Testing second-order perturbation theory for a quadratic-plus-quartic potential in three dimensions

(a) A particle in three dimensions has H = −∇² + V with V = r⁴/5 + 5r²/3 (ħ²/2m = 1). E₀ is its lowest energy with angular momentum ℓ = 1. Let C be the energy through second order in P = r⁴/5 + 2r²/3. First order is too high and the second-order term is negative, which suggests E₀ ≥ C. Prove or refute this.
(b) As in (a), with V = r⁴/5 + 14r²/3.

Bounds are rounded outwards (lower ones down, upper ones up), and in the proof C is rounded towards E₀. Gaps and percentages come from the rounded numbers as printed.

(a) Writing ψ = rYf(r), with Y a spherical harmonic, makes f a radial function in 5 dimensions, with ∇²f = f″ + 4f′/r and weight r⁴.

Without P the state is φ = e^(−r²/2), at energy 5. Averaging over the normalized φ², ⟨rⁿ⁺²⟩/⟨rⁿ⟩ = (n + 5)/2, so ⟨r²⟩ = 5/2, ⟨r⁴⟩ = 35/4, ⟨r⁶⟩ = 315/8 and ⟨r⁸⟩ = 3465/16. Then the first order is ⟨r⁴/5 + 2r²/3⟩ = 7/4 + 5/3 = 41/12. The correction gφ solves −∇²g + 2rg′ = −r⁴/5 − 2r²/3 + 41/12, and matching powers gives g = −r⁴/40 − 41r²/120. The second order is
  ⟨g(P − 41/12)⟩ = ⟨−r⁸/200 − 17r⁶/200 − 41r⁴/288 + 1681r²/1440⟩ = −693/640 − 1071/320 − 1435/1152 + 1681/576 = −397/144
so C = 5 + 41/12 − 397/144 = 815/144 < 5.660.

For real W(r), integrating ‖f′ + Wf‖² by parts gives H = A†A + U, with A = d/dr + W and U = V + div W − W², where div W = W′ + 4W/r (it is enough to treat f that vanish near r = 0). As A†A ≥ 0, E₀ ≥ inf U, and a number lies under U if the difference can be written with no negative term. With W = ar, U = r⁴/5 + (5/3 − a²)r² + 5a, and inf U is largest near a = 1.52. For W = 3r/2,
  div W = 15/2 and W² = 9r²/4
  U = r⁴/5 − 7r²/12 + 15/2
  U − 113/16 = r⁴/5 − 7r²/12 + 7/16 = (1/5)(r² − 35/24)² + 7/576 ≥ 0
so E₀ ≥ 113/16 > 7.062. That exceeds C, so the claim is true here.

Upper bound. The mean energy of any trial state is at least E₀. The state f = e^(−ar²/2) has ⟨rⁿ⁺²⟩/⟨rⁿ⟩ = (n + 5)/(2a), and kinetic energy 5a/2. So ⟨H⟩ = 5a/2 + 7/(4a²) + 25/(6a), which has a minimum near a = 1.60, and a = 8/5 gives E₀ ≤ 4 + 175/256 + 125/48 = 5597/768 < 7.288.

So 7.062 ≤ E₀ ≤ 7.288, a gap of 3.1% of the height above the bottom of the well. Numerically (uncertified) E₀ ≈ 7.2802. On the same scale the lower bound misses it by 3.0%, and the upper by 0.11%. C ≈ 5.6597 lies below the numerical E₀ by 22% of that scale.

(b) Without P the state is φ = e^(−r²), at energy 10. Averaging over the normalized φ², ⟨rⁿ⁺²⟩/⟨rⁿ⟩ = (n + 5)/4, so ⟨r²⟩ = 5/4, ⟨r⁴⟩ = 35/16, ⟨r⁶⟩ = 315/64 and ⟨r⁸⟩ = 3465/256. Then the first order is ⟨r⁴/5 + 2r²/3⟩ = 7/16 + 5/6 = 61/48. The correction gφ solves −∇²g + 4rg′ = −r⁴/5 − 2r²/3 + 61/48, and matching powers gives g = −r⁴/80 − 61r²/480. The second order is
  ⟨g(P − 61/48)⟩ = ⟨−r⁸/400 − 27r⁶/800 − 793r⁴/11520 + 3721r²/23040⟩ = −693/20480 − 1701/10240 − 5551/36864 + 3721/18432 = −685/4608
so C = 10 + 61/48 − 685/4608 = 51251/4608 < 11.12218.

With W = kr² + br + a, U = (1/5 − k²)r⁴ − 2bkr³ + (−2ak − b² + 14/3)r² + (6k − 2ab)r + 5b − a² + 4a/r, and inf U is largest near a = 0.0406, b = 2.11 and k = 0.123. For W = r²/8 + 21r/10 + 1/20,
  div W = 3r/4 + 21/2 + 1/(5r) and W² = r⁴/64 + 21r³/40 + 1769r²/400 + 21r/100 + 1/400
  U = 59r⁴/320 − 21r³/40 + 293r²/1200 + 27r/50 + 4199/400 + 1/(5r)
  r(U − 167/15) = 59r⁵/320 − 21r⁴/40 + 293r³/1200 + 27r²/50 − 763r/1200 + 1/5 = (r − 5/4)²[(r − 3/4)²(59r/320 + 17/80) + 421r/38400 + 271/32000] + 733r²/384000 + 1243r/409600 ≥ 0
so E₀ ≥ 167/15 > 11.13333. That exceeds C, so the claim is true here.

Upper bound. The state f = e^(−ar²/2) has ⟨rⁿ⁺²⟩/⟨rⁿ⟩ = (n + 5)/(2a), and kinetic energy 5a/2. So ⟨H⟩ = 5a/2 + 7/(4a²) + 35/(3a), which has a minimum near a = 2.30, and a = 23/10 gives E₀ ≤ 23/4 + 175/529 + 350/69 = 70801/6348 < 11.15328.

A more flexible state does better. Take f = (1 + 7r²/32)φ with φ = e^(−21r²/16), so that f′/φ = −147r³/256 − 35r/16. Averaging over the normalized φ², ⟨rⁿ⁺²⟩/⟨rⁿ⟩ = 4(n + 5)/21, so ⟨r²⟩ = 20/21, ⟨r⁴⟩ = 80/63, ⟨r⁶⟩ = 320/147 and ⟨r⁸⟩ = 14080/3087. Then
  norm = ⟨49r⁴/1024 + 7r²/16 + 1⟩ = 35/576 + 5/12 + 1 = 851/576
  kinetic = ⟨21609r⁶/65536 + 5145r⁴/2048 + 1225r²/256⟩ = 735/1024 + 1225/384 + 875/192 = 26005/3072
  potential = ⟨49r⁸/5120 + 2387r⁶/7680 + 269r⁴/120 + 14r²/3⟩ = 11/252 + 341/504 + 538/189 + 40/9 = 12113/1512
and E₀ ≤ (26005/3072 + 12113/1512)/(851/576) < 11.15208.

So 11.13333 ≤ E₀ ≤ 11.15208, a gap of 0.17% of the height above the bottom of the well. Numerically (uncertified) E₀ ≈ 11.151963. On the same scale the lower bound misses it by 0.17%, and the upper bounds 11.15328 and 11.15208 by 0.012% and 0.0010%. C ≈ 11.122179 lies below the numerical E₀ by 0.27% of that scale.